12 bosons with Coulomb, linear and harmonic forces in 2D

In the 2D continuum (ħ = 1), 12 bosons have H = Σ pᵢ²/2 + Σ (−1/rᵢⱼ + rᵢⱼ + rᵢⱼ²), with 66 pairs. Bound the lowest energy E at zero total momentum.

Final and intermediate bounds are rounded outwards (lower ones down, upper ones up), with their coefficients rounded in the safe direction. Gaps come from the printed numbers.

1. Hall and Post's identity. At zero total momentum Σ pᵢ² = Σ (pᵢ − pⱼ)²/12, so H is 1/6 of a sum over pairs of h = −∇² − 6/r + 6r + 6r².

2. A Coulomb envelope. Positive powers of r are convex in 1/r, so they lie above their tangents, and −∇² − g/r ≥ −g²/(2ℓ + 1)² at angular momentum ℓ.
Touching at r = 0.08, h ≥ −∇² + 1.0752 − 6.044544/r ≥ 1.0752 − 6.044544²/1 ≥ −35.47.
So E ≥ 11(−35.47) ≥ −390.2.

3. Local energies. If φu > 0 and Q = r(h − ε)(φu)/φ ≥ 0, then h ≥ ε at that angular momentum, by Barta's inequality. The polynomial u is the series solution of Q = 0, cut off and rounded down.
ε = −39, φ = exp(−6.1r − 0.61r²): Q = −ru″ − (1 − 12.2r − 2.44r²)u′ + (0.1 + 4.23r − 8.884r² + 4.5116r³)u.
Then u = 1 + 0.1r gives Q ≥ 5.46r − 8.22r² + 3.62r³ + 0.451r⁴ ≥ 0, as 8.22² ≤ 4·5.46·3.62.
ε = −34.86, φ = exp(−6.4r − 0.61r²): Q = −ru″ − (1 − 12.8r − 2.44r²)u′ + (0.4 − 3.66r − 9.616r² + 4.5116r³)u.
Then u = 1 + 0.4r + 0.40r² gives Q ≥ 0.02r + 0.296r² + 1.15r³ − 2.05r⁴ + 1.80r⁵ ≥ 0, as 2.05² ≤ 4·1.15·1.80.
The first polynomial gives E ≥ 11(−39) = −429, and the last E ≥ 11(−34.86) ≥ −383.5.

4. A trial state. With all 12 in exp(−r²/2), the relative motion has the oscillator energy 11, half of it kinetic, and Σ⟨1/rᵢⱼ⟩ = 66·√(π/2) ≥ 82.718, Σ⟨rᵢⱼ⟩ = 66·√(π/2) ≤ 82.719 and Σ⟨rᵢⱼ²⟩ = 66·2 = 132.

5. The upper bound. Stretching that state by t gives ⟨H⟩ ≤ 11/(2t²) − 82.718/t + 82.719t + 132t². At t = 0.13, E ≤ −297.8.

Result: −383.5 ≤ E ≤ −297.8. Relative to the trial state's kinetic energy, (11/2)/0.13² ≈ 325, the gaps are 28.4% (Coulomb envelope), 40.4% (first polynomial) and 26.4% (last polynomial). The pair's numerical solution, which guided each ε, would give −382.5 (uncertified).

Second case. 12 bosons have H = Σ pᵢ²/2 + Σ (−2/rᵢⱼ + rᵢⱼ + rᵢⱼ²/4), with 66 pairs.

1. Hall and Post's identity. At zero total momentum Σ pᵢ² = Σ (pᵢ − pⱼ)²/12, so H is 1/6 of a sum over pairs of h = −∇² − 12/r + 6r + 3r²/2.

2. A Coulomb envelope.
Touching at r = 0.04, h ≥ −∇² + 0.4872 − 12.009792/r ≥ 0.4872 − 12.009792²/1 ≥ −143.8.
So E ≥ 11(−143.8) ≥ −1582.

3. Local energies.
ε = −190, φ = exp(−13r − 0.3r²): Q = −ru″ − (1 − 26r − 1.2r²)u′ + (1 + 22.2r − 9.6r² + 1.14r³)u.
Then u = 1 + r gives Q ≥ 49.2r + 13.8r² − 8.46r³ + 1.14r⁴ ≥ r(r − 4.0)²(0.66 + 1.14r), term by term.
ε = −170, φ = exp(−13r − 0.3r²): Q = −ru″ − (1 − 26r − 1.2r²)u′ + (1 + 2.2r − 9.6r² + 1.14r³)u.
Then u = 1 + r + 7.3r² + 42r³ gives Q ≥ 2.7r² + 3340r³ + 174r⁴ − 395r⁵ + 47.8r⁶ ≥ r³(r − 5.3)²(111 + 47.8r), term by term.
ε = −155, φ = exp(−13r − 0.3r²): Q = −ru″ − (1 − 26r − 1.2r²)u′ + (1 − 12.8r − 9.6r² + 1.14r³)u.
Then u = 1 + r + 3.5r² + 18r³ + 86r⁴ + 350r⁵ + 1200r⁶ gives Q ≥ 0.2r + 2.3r² + 1.14r³ + 81.9r⁴ + 1790r⁵ + 185000r⁶ − 9990r⁷ − 11200r⁸ + 1360r⁹ ≥ r⁶(r − 6.0)²(5120 + 1360r), term by term.
The first polynomial gives E ≥ 11(−190) = −2090, and the last E ≥ 11(−155) = −1705.

4. A trial state. As in the last case.

5. The upper bound. Stretching that state by t gives ⟨H⟩ ≤ 11/(2t²) − 165.43/t + 82.719t + 33t². At t = 0.066, E ≤ −1238.

Result: −1582 ≤ E ≤ −1238. Relative to the trial state's kinetic energy, (11/2)/0.066² ≈ 1260, the gaps are 27.3% (Coulomb envelope), 67.6% (first polynomial) and 37.1% (last polynomial). The pair's numerical solution would give −1578 (uncertified).